Lehmann's bounds on four ¹A′ levels of LiH₂³⁺ (isosceles triangle with apex angle 45°, R = 1.25 bohr)

Two electrons move in the continuum around fixed nuclei: Li and H(2) are each a distance R from H(1), at an angle of 45°, where R = 1.25. In atomic units Ĥ = h₁ + h₂ + 1/r₁₂, with h = −∇²/2 − 3/r_Li − 1/r_H(1) − 1/r_H(2). Energies omit the nuclear repulsion, 3/0.9567 + 1/1.25 + 3/1.25 ≈ 6.336. The point group is Cs, with Li at (0.37, 0, 0), H(1) at (−0.73, −0.60, 0) and H(2) at (−0.38, 0.60, 0). In the sector ¹A′ (totally symmetric), the levels are E₀ ≤ E₁ ≤ …, with each multiplet counted once. Enclose the lowest few together.

Energy bounds are rounded outwards (lower ones and ρ down, upper ones up), and certified gaps are rounded up. Heights above E₀ and their percentages come from the printed bounds.

The states of h below −0.98 are counted by the eigenvalues above 1 of its Birman–Schwinger kernel. Expanding that in 1518 Sturmians, with a bound on the rest, shows that eigenvalue number 15 is at most 0.924, so there are only 14: 10×a′ + 4×a″. Gaussian orbitals |i⟩ approximate those, and 11×a′ + 4×a″ more allow for correlation. Bounds on their residuals prove h ≥ Σ eᵢ|i⟩⟨i| − 0.98(1 − P), where P projects on all 29. These are the main ones used below, with their radius about the centre of charge, their mean inverse distance from each kind of centre (which shows where they sit) and their e:

orbital | √⟨r²⟩ | ⟨1/r_Li⟩ | ⟨1/r_H(1)⟩ | ⟨1/r_H(2)⟩ | e
1a′ | 0.648 | 2.96 | 0.84 | 1.12 | −6.390
2a′ | 1.16 | 1.12 | 1.21 | 1.23 | −3.207
3a′ | 1.29 | 0.94 | 0.97 | 1.08 | −2.772
4a′ | 1.9 | 0.88 | 0.51 | 0.59 | −2.129
5a′ | 2.1 | 0.63 | 0.70 | 0.61 | −1.510
6a′ | 2.3 | 0.56 | 0.59 | 0.60 | −1.445
7a′ | 2.6 | 0.51 | 0.50 | 0.50 | −1.358

Without repulsion a configuration has its bare energy, the sum of its e. A state with an electron outside P is only known to lie above −6.390 − 0.98 = −7.370, a ceiling on every bound from these orbitals. Bazley's projection restores part of the repulsion: by Cauchy–Schwarz, 1/r₁₂ is at least the operator that is (Q r₁₂ Q)⁻¹ on a set Q of configurations and 0 elsewhere, so that replacement lowers every level.

Alone in Q, a configuration is lifted by 1/⟨r₁₂⟩, which is less than its true ⟨1/r₁₂⟩, while the others stay at their bare energies. The lowest few are:

sector | configuration | bare | ⟨r₁₂⟩ | bare + 1/⟨r₁₂⟩ | ⟨1/r₁₂⟩
¹A′ | (1a′)² | −6.390 − 6.390 = −12.780 | 0.7325 | −11.41 | 1.86
¹A′ | 1a′ 2a′ | −6.390 − 3.207 = −9.597 | 1.238 | −8.79 | 1.12
¹A′ | 1a′ 3a′ | −6.390 − 2.772 = −9.162 | 1.288 | −8.39 | 1.00
¹A′ | 1a′ 4a′ | −6.390 − 2.129 = −8.519 | 1.675 | −7.92 | 0.837
¹A′ | 1a′ 5a′ | −6.390 − 1.510 = −7.900 | 2.035 | −7.41 | 0.633
¹A′ | 1a′ 6a′ | −6.390 − 1.445 = −7.835 | 2.338 | −7.41 | 0.560
¹A′ | 1a′ 7a′ | −6.390 − 1.358 = −7.748 | 2.519 | −7.35 | 0.505

That projection supplies a ρ ≤ Eₙ. Take the lowest n Ritz functions ψ of K correlated Gaussians, with upper bounds λ and residuals r = (Ĥ − λ)ψ. If their matrix of (Ĥ − x)(Ĥ − ρ) has k negative eigenvalues, then at least k levels lie between x and ρ, so Eₙ₋ₖ > x. That is Lehmann's bound. Even with half its kinetic energy, h is certified to stay above −11.3. So with T the electrons' kinetic energy and any s > 0, Ĥ + c ≥ (T + s)/2 for c = 22.6 + s/2. Dividing the product by Ĥ + c gives a weighted bound, in which (ρ + c)μ takes the place of ‖r‖² when x is near λ, for a certified μ ≥ 2⟨r|(T + s)⁻¹|r⟩. For comparison, "one by one" estimates the gap from applying that to single functions from the top down, each taking as its ρ the better of the result for the level above and Bazley's bound on it.

¹A′ has 21·22/2 (a′⊗a′) + 8·9/2 (a″⊗a″) = 267 configurations. With Q made from the lowest orbitals:

orbitals | size of Q | E₀ ≥ | E₁ ≥ | E₂ ≥ | E₃ ≥ | E₄ ≥
1 | 1 | −11.415 | −9.597 | −9.162 | −8.519 | −7.900
2 | 3 | −11.382 | −9.162 | −8.752 | −8.519 | −7.900
3 | 6 | −11.378 | −8.750 | −8.519 | −8.379 | −7.900
4 | 7 | −11.374 | −8.749 | −8.519 | −8.379 | −7.900
6 | 16 | −11.345 | −8.739 | −8.376 | −7.889 | −7.835
9 | 31 | −11.338 | −8.716 | −8.372 | −7.886 | −7.718
14 | 65 | −11.328 | −8.713 | −8.349 | −7.866 | −7.413
21 | 141 | −11.295 | −8.672 | −8.312 | −7.849 | −7.383
29 | 267 | −11.166 | −8.614 | −8.276 | −7.799 | ceiling

Take n = 4, ρ = −7.37, s = 5 and c = 25.1. In brackets is each Ritz value's gap to its weighted lower bound, with both rounded outwards:

K | λ₀ | λ₁ | λ₂ | λ₃ | seconds
8 | −10.858 (7.390) | −8.290 (6.360) | −7.979 (5.748) | −7.591 (5.061) | 0.1
16 | −11.025 (0.945) | −8.491 (2.947) | −8.163 (2.514) | −7.715 (2.685) | 0.3
32 | −11.058 (0.131) | −8.545 (0.750) | −8.220 (0.964) | −7.761 (1.390) | 0.8
64 | −11.067 (0.031) | −8.564 (0.168) | −8.245 (0.242) | −7.776 (0.342) | 2.2
128 | −11.0695 (0.0063) | −8.568 (0.032) | −8.250 (0.047) | −7.780 (0.073) | 7.3
256 | −11.07002 (0.00081) | −8.5694 (0.0052) | −8.2512 (0.0080) | −7.780 (0.014) | 26

At K = 256, the certified gaps compare with the estimates from the matrix's diagonal alone:

level | ‖r‖²/(ρ − λ) | unweighted gap | μ(ρ + c)/(ρ − λ) | weighted gap | one by one
E₀ | 1.10/3.70002 ≈ 0.30 | 0.32 | 0.000166·17.73/3.70002 ≈ 0.00080 | 0.00081 | 0.0011
E₁ | 1.26/1.1994 ≈ 1.1 | 2.2 | 0.000345·17.73/1.1994 ≈ 0.0051 | 0.0052 | 0.019
E₂ | 1.29/0.8812 ≈ 1.5 | 1.5 | 0.000389·17.73/0.8812 ≈ 0.0078 | 0.0080 | 0.015
E₃ | 1.21/0.410 ≈ 3.0 | 1.9 | 0.000285·17.73/0.410 ≈ 0.012 | 0.014 | 0.012

level | leading configurations (uncertified) | best enclosure | height above E₀
E₀ | (1a′)² 97% | [−11.07083, −11.07002] | —
E₁ | 1a′ 2a′ 91% | [−8.5746, −8.5694] | [2.49542, 2.50143] (±0.12%)
E₂ | 1a′ 3a′ 93% | [−8.2592, −8.2512] | [2.81082, 2.81963] (±0.16%)
E₃ | 1a′ 4a′ 90%, 1a′ 10a′ 6% | [−7.794, −7.780] | [3.27602, 3.29083] (±0.23%)